Particular solutions in a convex pentagon

The vertices are A(0, 0), B(5, 0), C(7, 2), D(5, 3) and E(2, 2), anticlockwise. Enclose the lowest eigenvalues of the continuum −∇² with hard walls.

Bounds are rounded outwards (lower ones down, upper ones up), and the relative error ε is rounded up.

In polar coordinates about a corner, with θ = 0 on the next side and continuous across the polygon, write [ν] = J_ν(1.42r) sin νθ. If ν is a multiple of 180°/angle, this vanishes on both adjacent sides. The sum u of the terms below solves −∇²u = 1.42²u exactly, and is fitted to be small on the walls. Every fit starts from an accurate finite-element estimate of the level.

corner | angle | terms | r, θ at (4.5, 1.5) | value there
A | 45° | −0.72[4] | 4.743, 18.4° | −0.154
B | 135° | 1.68[4/3] − 0.35[8/3] − 0.06[4] − 0.11[16/3] | 1.581, 63.4° | 0.893
C | 71.57° | −0.49[2.515] + 0.33[5.030] | 2.550, 37.9° | −0.228
D | 135° | 1.03[4/3] + 0.57[8/3] + 0.18[4] + 0.57[16/3] | 1.581, 53.1° | 0.602
E | 153.43° | 0.14[1.173] − 0.08[2.346] − 0.47[3.519] + 0.26[4.693] | 2.550, 123.7° | −0.113

side | u at its midpoint, corner by corner | proved bound on its size along the side
AB | −0.0018 − 0.0622 + 0.0608 = −0.0032 | 0.0097
BC | 0.1010 + 0.1052 − 0.2104 = −0.0042 | 0.019
CD | 0.197 − 0.010 − 0.189 = −0.002 | 0.030
DE | −0.1517 + 0.1506 + 0.0006 = −0.0005 | 0.024
EA | −0.157 + 0.060 + 0.089 = −0.008 | 0.024

On the disc of radius 1.25 about (4.5, 1.5), the angular mean of u is 1.000 J₀(1.42r), whose square integrates to 1.000²π×1.25²(J₀² + J₁²), with J₀ = 0.355 and J₁ = 0.581 at the rim. So ‖u‖ ≥ 1.50. Then ε = (wall maximum)√area/‖u‖ ≤ 0.030√12.5/1.50 ≤ 0.071, and Moler–Payne puts a level between 1.42²/(1 ± ε), in [1.88, 2.18]. It is λ₁, since finite elements prove λ₂ ≥ 3.42. Longer sums, with the wavenumber refitted, give:

terms | relative error ε | lower | upper | time
16 | 0.068 | 1.88 | 2.16 | 0.1 s
24 | 0.0017 | 2.0132 | 2.0201 | 0.1 s
32 | 9.0×10⁻⁵ | 2.01645 | 2.01683 | 0.2 s
40 | 4.3×10⁻⁶ | 2.016632 | 2.016651 | 0.2 s
48 | 8.3×10⁻⁷ | 2.0166397 | 2.0166431 | 0.3 s

With one corner left out and all 32 terms placed at the others, ε is 0.033 without B (ν = 4/3), 0.026 without D (ν = 4/3), 0.023 without E (ν = 1.173), 0.00088 without C (ν = 2.515) and 0.00071 without A (ν = 4).

Higher levels are enclosed in the same way, and numbered by finite-element bounds on their neighbours.

level | the one before ≤ | the next ≥ | ε, 48 terms | enclosure
2 | 2.02 | 5.26 | 1.3×10⁻⁶ | 3.4553897 to 3.4553988
3 | 3.46 | 6.46 | 4.4×10⁻⁶ | 5.327327 to 5.327375
4 | 5.33 | 7.53 | 8.6×10⁻⁶ | 6.55630 to 6.55642